A few dressed operators in place of all of T1 and T2: 9 electrons in 8 orbitals of F···Cl···NH₂ with Cl 2.79 Å from F and 1.83 Å from N

The reacting complex F···Cl···NH₂, with Cl 2.79 Å from F and 1.83 Å from N, in a straight line. Its heavy atoms lie in the xy plane. We keep 9 electrons in 8 localized ROHF/6-31G orbitals of the doublet, and freeze the other 26. Filled in the mean field: 1 = s(Cl), 2 = σ(Cl–N), 3 = pz(Cl), 4 = p(Cl). Half filled: 5 = p(F). Empty: 6 = σ*(Cl–N), 7 = outer pz(Cl), 8 = outer p(Cl). Outer orbitals lie beyond the valence shells.

H = Σ h_pq E_pq + ½ Σ (pq|rs)(E_pq E_rs − δ_qr E_ps), where E_pq = a_p†a_q + b_p†b_q, and a and b annihilate up and down electrons. Our bounds are for this finite model, defined by these rounded integrals, with h_pq = h_qp, (pq|rs) = (qp|rs) = (rs|pq) and all others zero. Repulsion integrals under 10 were replaced by their mean field. All energies are in millihartree.
h11 = −4475, h22 = −3753, h33 = −3842, h44 = −3845, h55 = −2300, h66 = −3125, h77 = −2499, h88 = −2490, h12 = −244, h15 = 47, h16 = −68, h24 = −3, h25 = 11, h26 = −580, h37 = 663, h45 = −1, h48 = 660, h56 = 22, h58 = −1, h68 = 4
(11|11) = 602, (11|22) = 406, (11|33) = 528, (11|44) = 529, (11|55) = 213, (11|66) = 400, (11|77) = 411, (11|88) = 410, (22|22) = 556, (22|33) = 404, (22|44) = 404, (22|55) = 155, (22|66) = 527, (22|77) = 329, (22|88) = 328, (33|33) = 531, (33|44) = 473, (33|55) = 189, (33|66) = 385, (33|77) = 413, (33|88) = 375, (44|44) = 534, (44|55) = 189, (44|66) = 385, (44|77) = 377, (44|88) = 413, (55|55) = 943, (55|66) = 162, (55|77) = 181, (55|88) = 182, (66|66) = 548, (66|77) = 318, (66|88) = 317, (77|77) = 357, (77|88) = 321, (88|88) = 357
(12|12) = 43, (13|13) = 111, (14|14) = 112, (16|16) = 53, (17|17) = 30, (18|18) = 30, (23|23) = 22, (24|24) = 21, (26|26) = 160, (34|34) = 30, (36|36) = 17, (37|37) = 73, (46|46) = 18, (48|48) = 72, (78|78) = 18
(11|12) = −16, (11|15) = −15, (11|16) = −29, (11|26) = 126, (11|37) = −126, (11|48) = −124, (22|12) = 49, (22|16) = 56, (22|25) = 16, (22|26) = −30, (22|37) = −72, (22|48) = −72, (22|56) = −11, (33|12) = 18, (33|15) = −13, (33|16) = 10, (33|26) = 101, (33|37) = −113, (33|48) = −98, (44|12) = 18, (44|15) = −13, (44|16) = 10, (44|26) = 102, (44|37) = −99, (44|48) = −113, (55|12) = −20, (55|15) = 20, (55|16) = −26, (55|25) = −27, (55|26) = 34, (55|56) = 32, (66|12) = 26, (66|16) = 41, (66|25) = 16, (66|26) = −68, (66|37) = −69, (66|48) = −69, (66|56) = −12, (77|12) = 11, (77|26) = 66, (77|37) = −63, (77|48) = −61, (88|12) = 10, (88|26) = 67, (88|37) = −61, (88|48) = −61
(12|16) = 46, (12|48) = −10, (13|17) = −42, (13|23) = 19, (13|36) = 15, (13|67) = −14, (14|18) = −42, (14|24) = 18, (14|46) = 15, (14|68) = −14, (16|26) = −14, (23|36) = 18, (24|46) = 18, (26|37) = −43, (26|48) = −42, (34|78) = 18, (37|48) = 54

Can we bound the energy E of the lowest doublet to within 0.4 with a few well-chosen sums of cubic operators? The variational 2-RDM (two-electron reduced density matrix) lower bound, or bootstrap, is a semidefinite program. Its unknowns are the one- and two-body moments (expectation values), and it minimizes ⟨H⟩ under conditions that the true state meets. The moments that it finds, the minimizer, need not be those of any state. They can be taken real, and averaged over spin rotations and the changes of orbitals' signs that leave H unchanged. For an open shell, averaging over rotations makes the program smaller but the bound weaker. We start with the sum rules ⟨N⟩ = 9, ⟨E_pq N⟩ = 9⟨E_pq⟩ and ⟨S²⟩ = ¾, and with ⟨O†O⟩ ≥ 0 for every O that removes two electrons (the P condition), adds two (Q) or moves one (G). The three-index conditions T1 and T2 are large, so we impose them only on a few chosen operators, such as eigenvectors of their matrices at the current minimizer. Each can give a separate inequality, or a row of a small matrix, which covers their combinations too. At each step we try further conditions, shortlist them by their results, and from that list keep the cheapest that meets the target, or else the cheapest that gains at least two thirds as much as the best.

For orbital 1, say, α1 = a1†a1, β1 = b1†b1, α1′ = 1 − α1, n1 = E11, m1 = 2 − n1, S1 is its spin, and d1 projects on double occupation. A configuration lists the number of electrons in each orbital. The upper bound comes from a trial state, here the lowest doublet eigenvector, at −20162.622. Its main configurations, with their weights rounded down, are 22221000 96.5%, 20221200 2.1%, 22111011 0.30%, 11221200 0.19%, 21121110 0.16%, 22021020 0.15%. Numbers are computed in floating point unless they are called proved. Proved bounds are rounded outwards. Unproved energies and gains can be off by 1 in their last digit, as we round them so that they add up. Working uses the printed numbers, an expectation value given without working uses the unrounded moments, and a 0 may be a small number rounded.

Step 1. P, Q and G give −20164.435, which leaves a gap of 1.813. We show a few of the moments, rounded, in units of 10⁻⁴. We mostly pick ones that differ a lot from the trial state's, or that a test below depends on.
moment | meaning | trial state | minimizer
m1n7 | holes in s(Cl) times electrons in outer pz(Cl) | 4 | 27
m1n8 | holes in s(Cl) times electrons in outer p(Cl) | 4 | 29
n6n8 | electrons in σ*(Cl–N) times electrons in outer p(Cl) | 20 | 75
S2·S5 | spin correlation of σ(Cl–N) and p(F) | 0 | 65
S5·S6 | spin correlation of p(F) and σ*(Cl–N) | 0 | −101
E65 | an electron from p(F) to σ*(Cl–N) | −23 | −83
E62² | a pair from σ(Cl–N) to σ*(Cl–N) | −2873 | −2918
Against the trial state, the minimizer changes the terms of H that move no electrons by +3.34. Among the others, it saves most on moving a pair from σ(Cl–N) to σ*(Cl–N) (−0.72), then an electron from p(F) to σ*(Cl–N) (−0.60), then two electrons from σ(Cl–N) and p(Cl) to σ*(Cl–N) and outer p(Cl) (−0.44).

Erdahl's T1 condition is ⟨O†O + OO†⟩ ≥ 0 for any sum O of products of three annihilators. The three-body terms cancel. T2 is like T1, but for products of a creator followed by two annihilators.
We count one eigenvector for each spin multiplet, and mark the quartets with a star. T1's lowest eigenvalues are −86, −18, −17, −16, −16, −16, −15, −13, −12, −11, −9.9, −9.8, −9.1*, −8.4. T2's lowest eigenvalues are −88, −83, −56*, −26*, −26, −25, −24, −23, −20, −19, −19, −19, −19, −18. The lowest eigenvector of T2 begins 0.72 a2†a5b2 + 0.36 b2†b5b2 − 0.35 a2†b5a2 − 0.22 a1†a5b2 − 0.22 a2†a5b1. These terms carry 87% of its weight, and on their own give ⟨O†O + OO†⟩ = −59.

To find the numbered tests, we scan thousands of simple three-index inequalities at the minimizer, and pick a few that it breaks, favouring short ones with a large estimated gain.

(1) This tests the amplitude for moving an electron from s(Cl) to p(F) with the T1 operators u = a1a3a7, v = a1a4a8 and w = a3a5a7, writing (u,v) for ⟨u†v + vu†⟩.
(u,u) = ⟨α1α3α7 + α1′α3′α7′⟩ = ⟨α7 + α1′α3′ − α1′α7 − α3′α7⟩ = 45 + 3 − 7 − 45 = −4, which is already impossible
(v,v) = ⟨α1α4α8 + α1′α4′α8′⟩ = ⟨α8 + α1′α4′ − α1′α8 − α4′α8⟩ = 44 + 4 − 8 − 44 = −4, which is already impossible
(w,w) = ⟨α3α5α7 + α3′α5′α7′⟩ = ⟨α3′ − α3′α5 − α3′α7 + α5α7⟩ = 48 − 16 − 45 + 19 = 6
(u,v) = ⟨a4†a8†a7a3⟩ = 0
(u,w) = ⟨a5†a1α3′ − a5†a1α7⟩ = −9 − (−8) = −1
(v,w) = 0
For O = 13u − 13v + w, (O,O) = 169(−4) + 169(−4) + 6 − 338(0) + 26(−1) − 26(0) = −1372, which is impossible. The trial state gives 10.5.

T2′ extends T2 by letting each of its two squares add its own single annihilators, on any of the same orbitals, to O. Three sets in braces give the orbitals for each of O's three factors. Eigenvectors halfway to the trial state are taken at the mean of its moments and the minimizer's.
A condition's cost is its number of Lagrange multipliers: one for an equation or inequality, and r(r + 1)/2 for each spin block with r rows, which makes 6304 for P, Q and G. Its gain is the rise in the bound when we add it and solve again.
To search for good orbitals for a type of condition, we estimate the gains of many choices, solve with up to three of the most promising, and list the best. Other candidates may just take the orbitals of a numbered test. In all we solve with 12 conditions, and list 11.
condition | cost | gain
lowest T1 eigenvector | 1 | 0.029
lowest T2 eigenvector | 1 | 0.022
(1) with any coefficients | 6 | 0.331
12 lowest T1 eigenvectors as separate inequalities | 12 | 0.258
12 lowest T2 eigenvectors as separate inequalities | 12 | 0.263
12 lowest T2 eigenvectors as one matrix | 58 | 0.345
12 lowest T1 eigenvectors as one matrix | 78 | 0.461
12 lowest T1 eigenvectors halfway to the trial state as one matrix | 78 | 0.534
24 lowest T2 eigenvectors as one matrix | 220 | 0.521
T2′ on the commutators [H, a_p] | 300 | 0.000
T2 on {2,4,5,6}†{4,5}{5,6} | 484 | 0.147
We keep the 12 lowest T1 eigenvectors halfway to the trial state as one matrix, and the gap falls to 1.279.

Step 2.
moment | meaning | trial state | minimizer
n6 | electrons in σ*(Cl–N) | 522 | 551
m1n8 | holes in s(Cl) times electrons in outer p(Cl) | 4 | 28
m4n8 | holes in p(Cl) times electrons in outer p(Cl) | 110 | 121
S1·S5 | spin correlation of s(Cl) and p(F) | 0 | −8
E62² | a pair from σ(Cl–N) to σ*(Cl–N) | −2873 | −2907

T1's lowest eigenvalues are −26, −13, −12, −7.2, −7.1, −6.9, −6.2, −5.9, −5.4, −5.1*, −4.9, −4.7, −4.6*, −4.5*. T2's lowest eigenvalues are −31, −21, −16, −16, −15, −12, −12, −12*, −12, −11, −11, −11, −10, −9.9. The lowest eigenvector of T2 begins 0.50 a6†b5a5 + 0.49 a6†b6a5 − 0.26 a2†a5b2 − 0.25 a6†a6b5 + 0.25 b5†b6b5 + 0.25 a5†b6a5. These terms carry 75% of its weight, and on their own give ⟨O†O + OO†⟩ = 620, so the small terms are what makes it negative.

(2) This tests the spins and occupations of s(Cl), p(Cl) and outer p(Cl) with the T1 operators u = a1a4b8 and v = a1b4a8.
(u,u) = ⟨α1α4β8 + α1′α4′β8′⟩ = ⟨β8 + α1′α4′ − α1′β8 − α4′β8⟩ = 42 + 4 − 6 − 18 = 22
(v,v) = ⟨α1β4α8 + α1′β4′α8′⟩ = ⟨α8 + α1′β4′ − α1′α8 − β4′α8⟩ = 42 + 3 − 7 − 18 = 20
(u,v) = ⟨−a4†b8†b4a8⟩ = −24
For O = u + v, (O,O) = 22 + 20 + 2(−24) = −6, which is impossible. The trial state gives 0.1.

We solve with 11 conditions, and list 10.
condition | cost | gain
lowest T2 eigenvector | 1 | 0.056
(2) alone | 1 | 0.033
12 lowest T1 eigenvectors as separate inequalities | 12 | 0.189
12 lowest T2 eigenvectors as separate inequalities | 12 | 0.170
12 lowest T1 eigenvectors halfway to the trial state as one matrix | 58 | 0.284
12 lowest T1 eigenvectors as one matrix | 67 | 0.234
12 lowest T2 eigenvectors as one matrix | 67 | 0.195
T2 on {7,8}†{3,4}{7,8} | 172 | 0.118
24 lowest T2 eigenvectors as one matrix | 256 | 0.252
12 lowest T1 eigenvectors in one matrix with those kept | 277 | 0.288
We keep the 12 lowest T1 eigenvectors halfway to the trial state as one matrix, and the gap falls to 0.995.

Step 3. The unit is now 10⁻⁵.
moment | meaning | trial state | minimizer
d7 | outer pz(Cl) doubly occupied | 174 | 196
S3·S7 | spin correlation of pz(Cl) and outer pz(Cl) | −366 | −380
S5·S6 | spin correlation of p(F) and σ*(Cl–N) | 0 | −131
S5·S7 | spin correlation of p(F) and outer pz(Cl) | 0 | −133
E62² | a pair from σ(Cl–N) to σ*(Cl–N) | −28733 | −29027

T1's lowest eigenvalues are −141, −127, −85, −61, −59, −57, −49, −43*, −41, −36*, −31, −30, −29, −27*. T2's lowest eigenvalues are −251, −196, −147, −141, −121, −107, −103, −97, −92, −89, −88, −87, −86, −83. The lowest eigenvector of T2 begins 0.50 a2†a5b2 + 0.26 b2†b5b2 − 0.23 a2†b5a2 + 0.21 a2†a8b2 + 0.20 b6†b6b2. These terms carry 45% of its weight, and on their own give ⟨O†O + OO†⟩ = 272.

(3) This tests the amplitude for moving an electron from pz(Cl) to outer pz(Cl) with the T2 operators u = b7†a3a7, v = b1†a1a7 and w = b2†a2a7.
(u,u) = ⟨α3α7β7′ + α3′α7′β7⟩ = ⟨α7 − α3′α7 + α3′β7 − α7β7⟩ = 435 − 435 + 181 − 196 = −15, which is already impossible
(v,v) = ⟨α1β1′α7 + α1′β1α7′⟩ = ⟨α1′ − α1′β1′ − α1′α7 + β1′α7⟩ = 237 − 123 − 52 + 43 = 105
(w,w) = ⟨α2β2′α7 + α2′β2α7′⟩ = ⟨α2′ − α2′β2′ − α2′α7 + β2′α7⟩ = 2460 − 2179 − 68 + 58 = 271
(u,v) = ⟨−a1†b7†b1a3⟩ = −16
(u,w) = ⟨−a2†b7†b2a3⟩ = −13
(v,w) = ⟨−a1†b2†b1a2⟩ = −98
For O = 7u + 2v + w, (O,O) = 49(−15) + 4(105) + 271 + 28(−16) + 14(−13) + 4(−98) = −1066, which is impossible. The trial state gives 310.

We solve with 11 conditions, and list 10.
condition | cost | gain
lowest T1 eigenvector | 1 | 0.003
(3) with any coefficients | 6 | 0.034
12 lowest T1 eigenvectors as separate inequalities | 12 | 0.067
12 lowest T2 eigenvectors as separate inequalities | 12 | 0.018
12 lowest T1 eigenvectors as one matrix | 58 | 0.086
12 lowest T2 eigenvectors halfway to the trial state as one matrix | 58 | 0.088
12 lowest T2 eigenvectors as one matrix | 78 | 0.023
T1 on {7}{1,3,4,6}{1,3,4,6} | 157 | 0.067
24 lowest T2 eigenvectors as one matrix | 256 | 0.086
12 lowest T1 eigenvectors in one matrix with those kept | 538 | 0.185
We keep the 12 lowest T1 eigenvectors in one matrix with those kept, and the gap falls to 0.810.

Step 4.
moment | meaning | trial state | minimizer
d7 | outer pz(Cl) doubly occupied | 174 | 190
S2·S5 | spin correlation of σ(Cl–N) and p(F) | 0 | 69
S3·S7 | spin correlation of pz(Cl) and outer pz(Cl) | −366 | −380
S5·S6 | spin correlation of p(F) and σ*(Cl–N) | 0 | −143
E72E63 | electrons from σ(Cl–N) to outer pz(Cl) and from pz(Cl) to σ*(Cl–N) | −4162 | −4747
Against the trial state, the minimizer changes the terms of H that move no electrons by +1.65. Among the others, it saves most on moving two electrons from σ(Cl–N) and pz(Cl) to σ*(Cl–N) and outer pz(Cl) (−0.37), then a pair from σ(Cl–N) to σ*(Cl–N) (−0.35), then two electrons from σ(Cl–N) and p(Cl) to σ*(Cl–N) and outer p(Cl) (−0.35).

T1's lowest eigenvalues are −58, −44, −35, −24, −22, −20, −18, −18, −16, −15*, −14, −14, −12*, −11. T2's lowest eigenvalues are −100, −94, −80, −79, −66, −55, −49, −48, −45, −42, −42, −41, −40*, −39. The lowest eigenvector of T2 begins 0.42 b2†b6b2 + 0.35 a2†a6b2 − 0.34 b5†b6b2 − 0.20 a5†b6a2 − 0.19 a6†b6a5. These terms carry 49% of its weight, and on their own give ⟨O†O + OO†⟩ = 17356.

(4) This tests a diagonal element of T2 on pz(Cl) and outer pz(Cl), with u = b7†a3a7.
(u,u) = ⟨α3α7β7′ + α3′α7′β7⟩ = ⟨α7 − α3′α7 + α3′β7 − α7β7⟩ = 432 − 432 + 178 − 190 = −12, which is impossible. The trial state gives 0.1.

condition | cost | gain
(4) alone | 1 | 0.017
T2 on {7}†{3}{7} | 4 | 0.017
12 lowest T1 eigenvectors as separate inequalities | 12 | 0.027
12 lowest T2 eigenvectors as separate inequalities | 12 | 0.080
12 lowest T2 eigenvectors halfway to the trial state as one matrix | 58 | 0.182
12 lowest T1 eigenvectors as one matrix | 67 | 0.051
12 lowest T2 eigenvectors as one matrix | 78 | 0.116
24 lowest T1 eigenvectors as one matrix | 205 | 0.077
24 lowest T2 eigenvectors as one matrix | 237 | 0.161
12 lowest T1 eigenvectors in one matrix with those kept | 961 | 0.094
We keep the 12 lowest T2 eigenvectors halfway to the trial state as one matrix, and the gap falls to 0.628.

Step 5.
moment | meaning | trial state | minimizer
m1n7 | holes in s(Cl) times electrons in outer pz(Cl) | 43 | 84
m3n7 | holes in pz(Cl) times electrons in outer pz(Cl) | 1145 | 1233
S4·S5 | spin correlation of p(Cl) and p(F) | 0 | 73
S5·S8 | spin correlation of p(F) and outer p(Cl) | 0 | −68
E62E84 | electrons from σ(Cl–N) to σ*(Cl–N) and from p(Cl) to outer p(Cl) | 7820 | 8329

T1's lowest eigenvalues are −64, −35, −34, −28, −20, −19, −15, −14, −13*, −13, −11, −10*, −10, −9.3. T2's lowest eigenvalues are −119, −108, −92, −76, −53, −47, −43, −42*, −39, −39, −38, −37, −36, −35. The lowest eigenvector of T2 begins 0.34 b6†b6b2 + 0.34 a2†a5b2 + 0.31 b5†b6b2 + 0.22 a2†a6b2 + 0.22 a6†a6b2. These terms carry 42% of its weight, and on their own give ⟨O†O + OO†⟩ = 849.

(5) This tests a diagonal element of T1 on s(Cl), pz(Cl) and outer pz(Cl), with u = b1a3a7.
(u,u) = ⟨β1α3α7 + β1′α3′α7′⟩ = ⟨α7 + β1′α3′ − β1′α7 − α3′α7⟩ = 432 + 14 − 22 − 431 = −7, which is impossible. The trial state gives 0.3.

We solve with 11 conditions, and list 10.
condition | cost | gain
(5) alone | 1 | 0.008
12 lowest T1 eigenvectors as separate inequalities | 12 | 0.017
12 lowest T2 eigenvectors as separate inequalities | 12 | 0.030
12 lowest T1 eigenvectors as one matrix | 58 | 0.033
12 lowest T1 eigenvectors halfway to the trial state as one matrix | 58 | 0.048
12 lowest T2 eigenvectors halfway to the trial state as one matrix | 58 | 0.075
12 lowest T2 eigenvectors as one matrix | 67 | 0.050
T2 on {1,6}†{1,6}{1,2,6} | 157 | 0.028
12 lowest T2 eigenvectors in one matrix with those kept | 237 | 0.067
12 lowest T1 eigenvectors in one matrix with those kept | 924 | 0.070
We keep the 12 lowest T2 eigenvectors halfway to the trial state as one matrix, and the gap falls to 0.553.

Step 6.
moment | meaning | trial state | minimizer
d8 | outer p(Cl) doubly occupied | 168 | 179
S3·S5 | spin correlation of pz(Cl) and p(F) | 0 | 40
S4·S8 | spin correlation of p(Cl) and outer p(Cl) | −353 | −365
S5·S6 | spin correlation of p(F) and σ*(Cl–N) | 0 | −88
E62E84 | electrons from σ(Cl–N) to σ*(Cl–N) and from p(Cl) to outer p(Cl) | 7820 | 8401

T1's lowest eigenvalues are −22, −19, −16, −11, −11*, −11, −11, −9.4, −8.8, −7.5, −7.1*, −6.4, −5.7, −5.0. T2's lowest eigenvalues are −39, −35, −34, −32, −29, −27, −26, −25, −23, −23, −22, −19, −18, −18*. The lowest eigenvector of T2 begins 0.35 a6†b5a5 − 0.26 a3†a5b3 + 0.24 a5†b6a5 + 0.24 b5†b6b5 + 0.23 a7†b7a5. These terms carry 36% of its weight, and on their own give ⟨O†O + OO†⟩ = 5759.

(6) This tests a diagonal element of T2 on p(Cl) and outer p(Cl), with u = b8†a4a8.
(u,u) = ⟨α4α8β8′ + α4′α8′β8⟩ = ⟨α8 − α4′α8 + α4′β8 − α8β8⟩ = 412 − 410 + 167 − 179 = −10, which is impossible. The trial state gives 0.2.

We solve with 11 conditions, and list 10.
condition | cost | gain
T2 on {8}†{4}{8} | 4 | 0.010
12 lowest T1 eigenvectors as separate inequalities | 12 | 0.026
12 lowest T2 eigenvectors as separate inequalities | 12 | 0.039
12 lowest T1 eigenvectors as one matrix | 58 | 0.036
12 lowest T1 eigenvectors halfway to the trial state as one matrix | 58 | 0.048
12 lowest T2 eigenvectors halfway to the trial state as one matrix | 58 | 0.087
12 lowest T2 eigenvectors as one matrix | 78 | 0.062
T2 on {7,8}†{3,8}{4,7,8} | 308 | 0.034
12 lowest T2 eigenvectors in one matrix with those kept | 538 | 0.100
12 lowest T1 eigenvectors in one matrix with those kept | 924 | 0.065
We keep the 12 lowest T2 eigenvectors halfway to the trial state as one matrix, and the gap falls to 0.466.

We stop here, at our limit of six steps.

These six additions cost 848, and fall short of the target. Leaving out each addition in turn would lose 0.000, 0.000, 0.229, 0.186, 0.104 and 0.087. For comparison, P, Q and G would leave 0.634 with all of T1 at a cost of 15792, or 0.043 with all of T2′ at a cost of 164856.

For the member of the multiplet with Sz = S, which S₊ annihilates, instead of the average over rotations, P, Q and G alone would cost 18200 and leave an energy gap of 1.211.

For the conditions that we kept, the Lagrange multipliers write H as a constant plus terms with nonnegative expectation values (a sum-of-squares certificate, too long to print). Rounding them and the trial state, checking in exact arithmetic and rounding the result outwards proves −20163.089 ≤ E ≤ −20162.622.
Evaluating the certificate in the trial state shows where the remaining gap is, rounded so as to add up: 0.019 in P, 0.046 in Q, 0.166 in G, 0.118 in step 3's addition, 0.059 in step 4's addition, 0.027 in step 5's addition and 0.031 in step 6's addition. The other conditions have under 0.001 each.